Barta's bound for the XXZ model on a rectified pentagonal prism

For 15 spins 1/2, H = Σ (−SᵢˣSⱼˣ − SᵢʸSⱼʸ + 0.5 SᵢᶻSⱼᶻ) over 30 bonds: the path 1–2–…–15, 1–3, 1–7, 1–15, 2–5, 2–6, 3–12, 4–10, 4–12, 5–10, 6–8, 7–15, 8–14, 9–11, 9–14, 11–13, 13–15. Bound the lowest energy E with total Sᶻ = 1/2, and the step from E to the lowest energy with Sᶻ = 3/2.

Bounds are rounded outwards (lower ones down, upper ones up) unless marked “about”, and the stars' minima are rounded down. Errors and the step's range come from the printed bounds.

Every exchange element is −1/2, though the graph has odd loops, so E ≥ min Hψ/ψ for any ψ > 0 on the 6435 configurations with 7 spins down. If a counts antiparallel bonds, ψ = 1 has Hψ/ψ = 3.75 − 0.75a. As a is at most 20 and averages 30×2×7×8/(15×14) = 16, −11.25 ≤ E ≤ −8.250.

Take ψ = tᵃ with t = 1.17. Exchanging an antiparallel bond's spins adds −½t^(the change in a) to the diagonal energy. The worst configuration at each a:
a | configurations | down spins of the worst | Hψ/ψ
20 | 740 | {1,4,5,7,8,11,13} | −1.25 − ½(10 + 10t⁻²) ≥ −9.903
18 | 1610 | {3,4,6,7,8,11,13} | −0.75 − ½(6t² + 8 + 4t⁻⁴) ≥ −9.925
16 | 1890 | {1,3,6,7,9,10,11} | −0.25 − ½(2t⁴ + 5t² + 6 + 3t⁻²) ≥ −9.642
14 | 1500 | {1,2,3,7,9,10,11} | 0.25 − ½(3t⁴ + 8t² + 3) ≥ −9.537
12 | 520 | {1,2,3,5,9,10,11} | 0.75 − ½(6t⁴ + 4t² + 2) ≥ −8.610
10 | 150 | {4…10} | 1.25 − ½(8t⁴ + 2t²) ≥ −7.615
8 | 25 | {1,2,3,5,6,7,8} | 1.75 − ½(6t⁴ + 2t²) ≥ −5.241
So E ≥ −9.925. Raising t worsens the row a = 18, and lowering it a = 20. Numerically, those values of a hold 36% and 40% of the true state's weight.

For comparison, a star of d bonds with Sᶻ = m has its lowest level at −Δ/4 − ½√((d+1)²/4 + (Δ² − 1)m²) if |m| ≤ (d − 1)/2, where Δ = 0.5 is the zz coupling. Its polarized states, at Δd/4, lie higher. H is half the sum of the stars of 4 bonds around every site, with the minima −0.125 − ½√(2.5² − 0.75×0.5²), so E ≥ ½(−15×1.357) = −10.1775.

The eigenvector certifies −9.21809 ≤ E ≤ −9.21808. Barta's and Rayleigh's bounds, each optimized, with parameters counted after symmetry and errors relative to that upper end:
  tᵃ (1 parameter): −9.917 (7.6%) and −9.169 (0.53%)
  a factor per bond and site (3 parameters): −9.884 (7.2%) and −9.170 (0.52%)
  + pairs at distance 2 (8 parameters): −9.387 (1.8%) and −9.2163 (0.019%)
  + all pairs (9 parameters): −9.386 (1.8%) and −9.2163 (0.019%)
Rayleigh's best t is about 1.242, and at its unrounded value Barta's bound is about −11.0.

With 6 spins down, such functions give [−9.002, −8.7309]. So by them alone the step lies between −9.002 + 9.2163 = 0.2143 and −8.7309 + 9.386 = 0.6551. That sector's eigenvector certifies [−8.73655, −8.73654], and the two eigenvectors narrow the difference to [0.48153, 0.48155].